A particle in a polyiamond of 22 triangles

·· ·· ▲A ▼B ▲C ·· ··
·· ▲D ▼E ▲F ▼G ▲H ··
▲I ▼J ▲K ▼L ▲M ▼N ▲O
▼P ▲Q ▼R ▲S ▼T ▲U ▼V

These equilateral triangles of side 1 are joined along their common edges. Bound the lowest eigenvalue λ₁ of the continuum −∇² with hard walls. Then enclose the next levels.

Bounds are rounded outwards (lower ones down, upper ones up), and the tabulated levels μ are rounded down. Gaps and ratios come from the printed bounds.

The area is 11√3/2, so Faber–Krahn gives λ₁ ≥ 1.907. Along the three lattice directions, chord lengths ℓ are at most (4, 4, 4) in L; (4, 4, 3) in E, F, G, J, K, M, N, R and T; (4, 3, 3) in D, H and S. Each chord costs at least π²/ℓ², |∇ψ|² is 2/3 of the three squared derivatives' sum, and no triangle, listed or not, has a smaller Σ1/ℓ² than the first, so λ₁ ≥ (2π²/3)(1/16 + 1/16 + 1/16) ≥ 1.233.

Crouzeix–Raviart functions are linear on each triangle and match only at edge midpoints. Their lowest level μ obeys μu = 16u − 4s, where s sums u over the other edges of an edge's two triangles. By Collatz–Wielandt, the largest s/u for any positive u on the 27 inner edges bounds μ from below:

edge | u | s | s/u ≤
AB | 15 | 37 + 15 = 52 | 3.467
AE | 37 | 15 + 43 + 70 = 128 | 3.460
BC | 15 | 15 + 37 = 52 | 3.467
CG | 37 | 15 + 70 + 43 = 128 | 3.460
DE | 43 | 37 + 43 + 70 = 150 | 3.489
DJ | 43 | 43 + 37 + 70 = 150 | 3.489
EF | 70 | 37 + 43 + 70 + 94 = 244 | 3.486
FG | 70 | 37 + 70 + 94 + 43 = 244 | 3.486
FL | 94 | 70 + 70 + 94 + 94 = 328 | 3.490
GH | 43 | 37 + 70 + 43 = 150 | 3.489
HN | 43 | 43 + 70 + 37 = 150 | 3.489
IJ | 37 | 43 + 15 + 70 = 128 | 3.460
IP | 15 | 37 + 15 = 52 | 3.467
JK | 70 | 43 + 37 + 94 + 70 = 244 | 3.486
KL | 94 | 94 + 70 + 70 + 94 = 328 | 3.490
KR | 70 | 70 + 94 + 37 + 43 = 244 | 3.486
LM | 94 | 94 + 94 + 70 + 70 = 328 | 3.490
MN | 70 | 43 + 94 + 70 + 37 = 244 | 3.486
MT | 70 | 94 + 70 + 43 + 37 = 244 | 3.486
NO | 37 | 43 + 70 + 15 = 128 | 3.460
OV | 15 | 37 + 15 = 52 | 3.467
PQ | 15 | 15 + 37 = 52 | 3.467
QR | 37 | 70 + 15 + 43 = 128 | 3.460
RS | 43 | 70 + 37 + 43 = 150 | 3.489
ST | 43 | 70 + 43 + 37 = 150 | 3.489
TU | 37 | 70 + 43 + 15 = 128 | 3.460
UV | 15 | 15 + 37 = 52 | 3.467

So μ ≥ 16 − 4×164/47 = 96/47, from FL, KL and LM. Liu's bound 1/λ₁ ≤ 1/μ + (0.1893h)² allows for what such functions miss on triangles of side h. With h = 1 it gives λ₁ ≥ 1.903. From above, take a continuous piecewise linear ψ with these values on the lattice with h = 1/2, where dots lie on the wall:

             ·   ·   ·
           ·   4   4   ·
         ·   7  10   7   ·
       ·   9  15  15   9   ·
     ·   9  17  20  17   9   ·
   ·   7  15  20  20  15   7   ·
 ·   4  10  15  17  15  10   4   ·
   ·   4   7   9   9   7   4   ·
     ·   ·   ·   ·   ·   ·   ·

With Σψ² = 4593 and Σψψ′ = 12000 over neighbouring pairs, λ₁ ≤ 32(13779 − 12000)/(13779 + 12000) ≤ 2.209. On finer meshes, the same two methods give:

h | edges | μ | lower | upper | gap/upper | time
1/2 | 120 | 2.115 | 2.075 | 2.205 | 5.9% | 10 ms
1/4 | 504 | 2.1303 | 2.120 | 2.154 | 1.6% | 20 ms
1/8 | 2064 | 2.13448 | 2.1319 | 2.1404 | 0.40% | 40 ms
1/16 | 8352 | 2.13555 | 2.1349 | 2.1371 | 0.10% | 0.6 s (also bounding λ₂ to λ₉)

The finest mesh also proves λ₂ ≥ ρ = 5.08. For a normalized trial state u of energy Λ < ρ and a field σ with div σ = −Λu, let η² = ∫|σ − ∇u|². Lehmann–Goerisch gives 1/λ₁ ≤ 1/Λ + ρη²/(Λ²(ρ − Λ)).

degree | triangles | η² | lower | upper Λ | gap/upper | time
2 | 88 | 0.0011 | 2.1351 | 2.1370 | 0.089% | 10 ms
4 | 88 | 1.15×10⁻⁵ | 2.135915 | 2.1359358 | 0.00097% | 20 ms
2 | 112, graded | 0.00061 | 2.1354 | 2.13654 | 0.053% | 20 ms
4 | 136, graded | 2.8×10⁻⁷ | 2.1359266 | 2.1359271 | 2.3×10⁻⁵% | 20 ms

With λ₇ ≥ 14.7 and six trial states of degree 4, the matrix form of the same bound gives:

level | Liu, h = 1/16 | lower | upper | upper over λ₁'s
2 | 5.086 | 5.09222 | 5.09223 | 2.38
3 | 5.086 | 5.09222 | 5.09223 | 2.38
4 | 9.219 | 9.23777 | 9.23782 | 4.32
5 | 9.477 | 9.49773 | 9.49776 | 4.45
6 | 9.477 | 9.49773 | 9.49776 | 4.45